7 repelling beads joined by 9 springs

Classical beads a to g move in three dimensions. Each of the springs ab, ae, af, bc, bf, cd, cf, cg, de has the energy r²/2, and each of the 21 pairs of beads adds 1/r, r being their distance. Springs can cross. Enclose the lowest energy E₀.

Bounds are rounded outwards (lower ones down, upper ones up), the best c down, and energies in other dimensions up. Gaps come from the printed bounds.

For any w > 0, 1/r ≥ m(w) − wr²/2 with m = (3/2)w^(1/3), and equality at w = 1/r³. Giving each pair a weight w leaves Σ m(w) plus a quadratic form in the positions, with the matrix Ω = L − L(w), where L is the springs' graph Laplacian and L(w) that of the weights. So Ω ⪰ 0 proves E₀ ≥ Σ m(w).

Equal weights. The degrees are 3, 3, 4, 2, 2, 3, 1, and det(λ − L) = λ(λ − 4)(λ⁵ − 14λ⁴ + 71λ³ − 160λ² + 159λ − 56). Its lowest nonzero root, 0.8214, must cover the eigenvalue 7w of L(w), so w = 0.1173 (rounded down) and E₀ ≥ 15.41.

Paths. There are 9, 10, 2 pairs at graph distances D = 1, 2, 3. Try w = c/D³. By Cauchy–Schwarz a pair's r² is at most D times the sum of r² along a shortest path, so it loads each spring there by c/D², shared equally among such paths. The loads, divided by c, are
cd: 1 + 4/4 + 1/9 = 2.1111
cg: 1 + 3/4 + 2/9 = 1.9722
ae: 1 + 3/4 = 1.75
bc cf: 1 + (5/2)/4 + (1/2)/9 = 1.6806
de: 1 + 2/4 + 1/9 = 1.6111
ab af: 1 + (3/2)/4 + (1/2)/9 = 1.4306
bf: 1
Loads up to 1 keep Ω ⪰ 0, so c ≈ 0.4737. The unrounded c gives m ≈ 1.1693, 0.5846, 0.3898 and E₀ ≥ 17.14. Testing Ω directly allows c = 0.6044, for 18.60.

Free weights. E is convex in the Gram matrix of the beads, so its minimum in 6 dimensions is easy to find, and its unrounded distances give the best w, here rounded down.
pairs | D | r | w | m
ab af | 1 | 1.146 | 0.663 | 1.3080
ae | 1 | 1.254 | 0.507 | 1.1961
bc cf | 1 | 1.225 | 0.543 | 1.2237
bf | 1 | 0.932 | 1.23 | 1.6072
cd | 1 | 1.375 | 0.384 | 1.0903
cg | 1 | 1.294 | 0.461 | 1.1588
de | 1 | 1.193 | 0.589 | 1.2574
ac | 2 | 1.804 | 0.17 | 0.8309
ad | 2 | 1.827 | 0.164 | 0.8211
bd df | 2 | 2.001 | 0.124 | 0.7480
be ef | 2 | 2.056 | 0.115 | 0.7294
bg fg | 2 | 2.324 | 0.0796 | 0.6453
ce | 2 | 2.104 | 0.107 | 0.7121
dg | 2 | 2.304 | 0.0818 | 0.6511
ag | 3 | 3.090 | 0.0338 | 0.4850
eg | 3 | 3.299 | 0.0278 | 0.4544
Ω has the diagonal 0.799, 0.245, 1.792, 0.533, 0.539, 0.245, 0.236, and exact elimination finds only the positive pivots 0.799, 0.103, 0.319, 0.123, 0.002, 0.002. So E₀ ≥ 19.573. Weights of 14 digits (<0.01 s) give 19.586249, and with the best of 150 descents in 3D,
19.586249 ≤ E₀ ≤ 19.586250.

Relative to the upper bound, the gap is 21% with equal weights, 12% with paths, 5.0% with the best c and under 0.0001% with free weights. The relaxed optimum spans 3 dimensions (numerically), with Σx² = 7.12, 3.45, 0.434 along its principal axes. The best energies found in 1D (23.2442) and in 2D (19.8898) obey the same bound.